Testing the textbook uncertainty estimate for a Coulomb-plus-linear potential in four dimensions

(a) A particle in four dimensions has H = −∇² + V with V = 4r − 4/r (ħ²/2m = 1). E₀ is its lowest energy with angular momentum ℓ = 2. The kinetic energy here is at least 16/⟨r²⟩. Let C be the minimum over s > 0 of F = 16/s² + V(s). Prove or refute the claim E₀ ≥ C.
(b) E₀ is its lowest energy with angular momentum ℓ = 3. The kinetic energy here is at least 25/⟨r²⟩. Let C be the minimum over s > 0 of F = 25/s² + V(s). The rest is as in (a).

Bounds, including those on C, are rounded outwards (lower ones down, upper ones up). Gaps and percentages come from the rounded numbers as printed.

(a) Writing ψ = r²Yf(r), with Y a spherical harmonic, makes f a radial function in 8 dimensions, with ∇²f = f″ + 7f′/r and weight r⁷.

Jensen's inequality would settle it if V were convex in r², but 4r and −4/r are concave in it. Here F = 4s − 4/s + 16/s², and
  s²(F − 109/11) = 4s³ − 109s²/11 − 4s + 16 = (s − 11/6)²(4s + 157/33) + 1/108 ≥ 0
while F(7/4) = 7 − 16/7 + 256/49 = 487/49 < 9.939. So C is at most that, and at least 109/11 > 9.909.

The state f = e^(−a²r²/2) has ⟨rⁿ⁺²⟩/⟨rⁿ⟩ = (n + 8)/(2a²) and ⟨r⟩ = 35√π/(32a), and kinetic energy 4a². So ⟨H⟩ = 4a² + 35√π/(8a) − 5√π·a/4, which has a minimum near a = 1.09, and a = 9/8 gives E₀ ≤ 81/16 + 35√π/9 − 45√π/32 < 9.463. That is less than C, so the claim is false.

A valid lower bound. For real W(r), integrating ‖f′ + Wf‖² by parts gives H = A†A + U, with A = d/dr + W and U = V + div W − W², where div W = W′ + 7W/r (it is enough to treat f that vanish near r = 0). As A†A ≥ 0, E₀ ≥ inf U, and a number lies under U if the difference can be written with no negative term. With W = a, U = 4r − a² + (7a − 4)/r, and inf U is largest near a = 2.12. For W = 2,
  div W = 14/r and W² = 4
  U = 4r − 4 + 10/r
  r(U − 43/5) = 4r² − 63r/5 + 10 = 4(r − 63/40)² + 31/400 ≥ 0
so E₀ ≥ 43/5 = 8.6.

So 8.600 ≤ E₀ ≤ 9.463, a gap of 18% of the kinetic energy (4.78). Numerically (uncertified) E₀ ≈ 9.4016. On the same scale the lower bound misses it by 17%, and the upper by 1.3%. C ≈ 9.9118 lies above the numerical E₀ by 11% of that scale.

(b) Writing ψ = r³Yf(r), with Y a spherical harmonic, makes f a radial function in 10 dimensions, with ∇²f = f″ + 9f′/r and weight r⁹.

Jensen's inequality would settle it if V were convex in r², but 4r and −4/r are concave in it. Here F = 4s − 4/s + 25/s², and
  s²(F − 97/8) = 4s³ − 97s²/8 − 4s + 25 = 4s(s − 11/5)² + (219/40)(s − 32/15)² + 31/375 ≥ 0
while F(9/4) = 9 − 16/9 + 400/81 = 985/81 < 12.161. So C is at most that, and at least 97/8 = 12.125.

The state f = e^(−a²r²/2) has ⟨rⁿ⁺²⟩/⟨rⁿ⟩ = (n + 10)/(2a²) and ⟨r⟩ = 315√π/(256a), and kinetic energy 5a². So ⟨H⟩ = 5a² + 315√π/(64a) − 35√π·a/32, which has a minimum near a = 1.02, and a = 1 gives E₀ ≤ 5 + 315√π/64 − 35√π/32 = 5 + 245√π/64 < 11.786. That is less than C, so the claim is false.

A valid lower bound. For real W(r), integrating ‖f′ + Wf‖² by parts gives H = A†A + U, with A = d/dr + W and U = V + div W − W², where div W = W′ + 9W/r (it is enough to treat f that vanish near r = 0). With W = a, U = 4r − a² + (9a − 4)/r, and inf U is largest near a = 2.24. For W = 2,
  div W = 18/r and W² = 4
  U = 4r − 4 + 14/r
  r(U − 164/15) = 4r² − 224r/15 + 14 = 4(r − 28/15)² + 14/225 ≥ 0
so E₀ ≥ 164/15 > 10.933.

So 10.933 ≤ E₀ ≤ 11.786, a gap of 16% of the kinetic energy (5.26). Numerically (uncertified) E₀ ≈ 11.7411. On the same scale the lower bound misses it by 15%, and the upper by 0.85%. C ≈ 12.1456 lies above the numerical E₀ by 7.7% of that scale.